Seven quantum particles joined as a network of 10 bonds: bounds from springs

Seven distinguishable particles of mass 1 move in the three-dimensional continuum at zero total momentum. They are bonded along 12, 13, 16, 23, 25, 27, 34, 36, 37, 45, and H = Σpᵢ²/2mᵢ + Σ_bonds v(r), with ħ = 1. Bound the ground-state energy E for v = −1/r and v = r³.

Bounds are rounded outwards (lower ones down, upper ones up), and the constants in their formulas in the safe direction. Percentages come from the printed numbers.

If the kinetic energy is at least Σap², with each p conjugate to its bond, then E is at least the sum of the lowest levels e(a) of ap² + v. The naive split divides each particle's 1/2m equally among its bonds. Any springs kr²/2 on the bonds give a split that wastes nothing: if their ground state has ⟨r²⟩ = (3/2)D on a bond, then a = kD²/2 and p = Σₗ⟨rₗ·r⟩pₗ/⟨r²⟩ (optimized Hall–Post). In the tables D, a and e are rounded down in turn, and sums count each bond of a row. For k = 1 the normal modes' z = ω² solve z⁶ − 20z⁵ + 157z⁴ − 616z³ + 1269z² − 1296z + 511 = 0, and are 1.11, 1.68, 2.62, 3.32, 5.10, 6.17, so Σω = ΣD ≈ 10.53.
bonds | naive a | D | a
12 | 1/6 + 1/8 = 7/24 | 1.008185 | 0.508218
13 | 1/6 + 1/10 = 4/15 | 0.940304 | 0.442085
16 | 1/6 + 1/4 = 5/12 | 1.097908 | 0.602700
23 | 1/8 + 1/10 = 9/40 | 0.887422 | 0.393758
25 | 1/8 + 1/4 = 3/8 | 1.129060 | 0.637388
27 | 1/8 + 1/4 = 3/8 | 1.068202 | 0.570527
34 | 1/10 + 1/4 = 7/20 | 1.110175 | 0.616244
36 | 1/10 + 1/4 = 7/20 | 1.055463 | 0.557001
37 | 1/10 + 1/4 = 7/20 | 1.050423 | 0.551694
45 | 1/4 + 1/4 = 1/2 | 1.186023 | 0.703325

For v = −1/r, scaling gives e(a) = −0.25/a. The best springs obey k ∝ 1/D^(3/2), solved by iteration (0.07 s) and rounded.
bond | naive e | e at k = 1 | tuned k | D | a | e
12 | −0.8572 | −0.4920 | 0.82 | 1.1191 | 0.5134 | −0.4870
13 | −0.9375 | −0.5656 | 0.92 | 1.0357 | 0.4934 | −0.5067
16 | −0.6000 | −0.4149 | 0.64 | 1.3214 | 0.5587 | −0.4475
23 | −1.1112 | −0.6350 | 1 | 0.9806 | 0.4807 | −0.5201
25 | −0.6667 | −0.3923 | 0.49 | 1.5749 | 0.6076 | −0.4115
27 | −0.6667 | −0.4382 | 0.68 | 1.2662 | 0.5451 | −0.4587
34 | −0.7143 | −0.4057 | 0.52 | 1.5216 | 0.6019 | −0.4154
36 | −0.7143 | −0.4489 | 0.69 | 1.2586 | 0.5465 | −0.4575
37 | −0.7143 | −0.4532 | 0.71 | 1.2352 | 0.5416 | −0.4616
45 | −0.5000 | −0.3555 | 0.41 | 1.7732 | 0.6445 | −0.3879
Summing over bonds gives E ≥ −7.4822 (naive), −4.6013 (k = 1) and −4.5539 (tuned k). Parabolas α + 0.0986 kr²/2 that touch v lie above it, so envelope theory gives Σα + (3/2)Σω ≤ −6.0710 + 12.8903 × √0.0986, and E ≤ −2.0233. A Gaussian with variances sD has ⟨H⟩ ≤ 3.2226/s − 7.0579/√s, so E ≤ −3.8644 at s = 0.834. Write it as exp(−ρ²/4s). Any function of this hyperradius ρ sees at most −0.71614∇² − 28.675/ρ in 18 dimensions, the operator that reproduces those terms, so E ≤ −3.9729.
Thus −4.5539 ≤ E ≤ −3.9729. Relative to the best upper bound, the three splits fall short by 88%, 16% and 15%, and the envelope misses by 49%. Tuning the springs closes 8% of the gap left at k = 1.

For v = r³, scaling gives e(a) ≥ 3.45056 a^(3/5). The best springs obey k ∝ √D, solved by iteration (0.06 s) and rounded.
bond | naive e | e at k = 1 | tuned k | D | a | e
12 | 1.647 | 2.29889 | 0.94 | 1.042952 | 0.511241 | 2.30709
13 | 1.561 | 2.11442 | 0.91 | 0.975768 | 0.433216 | 2.08887
16 | 2.040 | 2.54653 | 0.97 | 1.122412 | 0.611007 | 2.56754
23 | 1.409 | 1.97254 | 0.88 | 0.923665 | 0.375389 | 1.91680
25 | 1.915 | 2.63349 | 0.98 | 1.144002 | 0.641282 | 2.64313
27 | 1.915 | 2.46408 | 0.96 | 1.095760 | 0.576331 | 2.47909
34 | 1.837 | 2.58072 | 0.97 | 1.128662 | 0.617830 | 2.58470
36 | 1.837 | 2.42886 | 0.95 | 1.083743 | 0.557886 | 2.43117
37 | 1.837 | 2.41495 | 0.95 | 1.080007 | 0.554047 | 2.42112
45 | 2.276 | 2.79372 | 1 | 1.191896 | 0.710308 | 2.81033
Summing over bonds gives E ≥ 18.274 (naive), 24.24820 (k = 1) and 24.24984 (tuned k). Parabolas α + 3.04 kr²/2 that touch v lie below it, so envelope theory gives Σα + (3/2)Σω ≥ −4.491 + 15.427 × √3.04, and E ≥ 22.406. A Gaussian with variances sD has ⟨H⟩ ≤ 3.8570/s + 71.666 s^(3/2), so E ≤ 24.332 at s = 0.264. Functions of its hyperradius see at most −0.85712∇² + 0.90148 ρ³ in 18 dimensions, so E ≤ 24.311.
Thus 24.24984 ≤ E ≤ 24.311. Relative to the best upper bound, the three splits fall short by 25%, 0.26% and 0.25%, and the envelope misses by 7.8%. Tuning the springs closes 3% of the gap left at k = 1.